The second electron miniband of a GaAs/AlGaAs superlattice with three layers in 11.2 nm

At zero in-plane momentum, an electron's envelope u(z) has H = −(d/dz) p (d/dz) + V, with p = (38.1/m) meV nm² for a relative mass m. These model layers repeat without end:

layer | material | d (nm) | V (meV) | m
1 | Al0.3Ga0.7As | 1.2 | 250 | 0.092
2 | GaAs | 6 | 0 | 0.067
3 | Al0.1Ga0.9As | 4 | 85 | 0.075

Enclose miniband 2 for all Bloch vectors, in meV.

All bounds are rounded outwards (lower ones down, upper ones up). Widths, gaps and percentages come from the printed bounds.

A free (Neumann) cut lets u jump, so it can only lower the levels. A hard (Dirichlet) one forces u = 0, and can only raise them. Neither leaves any dependence on the Bloch vector. Cutting all three interfaces leaves boxes with levels V + p(jπ/d)², from j = 0 if free and j = 1 if hard. Here p ≈ 414.1, 568.7, 508.0 and pπ²/d² ≈ 2838, 155.9, 313.4. Rounded outwards, the free levels start 0, 85, 155 and the hard ones 156, 399, 624.

Each level is certified by a count. A layer's solution with end values u and w gives ⟨H − E⟩ = a(u² + w²) − 2buw, where q = √(|E − V|/p), a = pq cot qd and b = pq/sin qd (hyperbolic if E < V). Adding these forms gives an exact Schur complement, a cyclic matrix in which neighbouring interfaces couple by −b (the last by +b if u is antiperiodic). So the levels below E number Σ ⌊qd/π⌋, over layers with E > V, plus that matrix's negative pivots (Wittrick–Williams).

By Floquet theory the bottom of miniband 2 is the second antiperiodic level. At E = 131.4, with p and q unrounded in the later columns:

layer | E − V | q | qd | a | b
1 | −118.6 | 0.5351 | 0.642 | 391.2936 | 322.4823
2 | 131.4 | 0.4807 | 2.884 | −1038.4052 | 1073.7816
3 | 46.4 | 0.3022 | 1.209 | 58.1230 | 164.1630

From the interface before layer 1, the diagonal is 449.4166, −647.1116, −980.2822 and the corner entry 164.1630. These rounded entries have pivots 449, −879, 0.044, of the same signs as the exact ones, so the count is 0 + 1 = 1 and the bottom is above 131.4.

The top of miniband 2 is the second periodic level. At E = 208.8:

layer | E − V | q | qd | a | b
1 | −41.2 | 0.3154 | 0.378 | 361.43 | 337.00
2 | 208.8 | 0.6060 | 3.636 | 639.64 | −726.55
3 | 123.8 | 0.4937 | 1.975 | −107.17 | 272.72

From the interface before layer 1, the diagonal is 254.26, 1001.07, 532.47 and the corner entry −272.72. These rounded entries have pivots 254, 554, −0.46, of the same signs as the exact ones, so the count is 1 + 1 = 2 and the top is below 208.8.

Bisecting on the same count gives the levels for each choice of cut:

cut at | bottom ≥ | top ≤ | excess over the last row's width | time
every interface | 85 | 399 | 306% | –
middle of layer 1 only | 131.1 | 210.1 | 2.1% | 43 ms on average
middle of layer 2 only | 60 | 232 | 122% | –
middle of layer 3 only | 130 | 233 | 33% | –
no cut | 131.40 | 208.75 | – | 29 ms

With no cut, the bottom is also at most 131.41 and the top at least 208.74, so the width lies in [77.33, 77.35]. Miniband 1 ends in [56.06, 56.07], so the gap below lies in [75.33, 75.35]. Miniband 3 starts in [245.91, 245.92], so the gap above lies in [37.16, 37.18].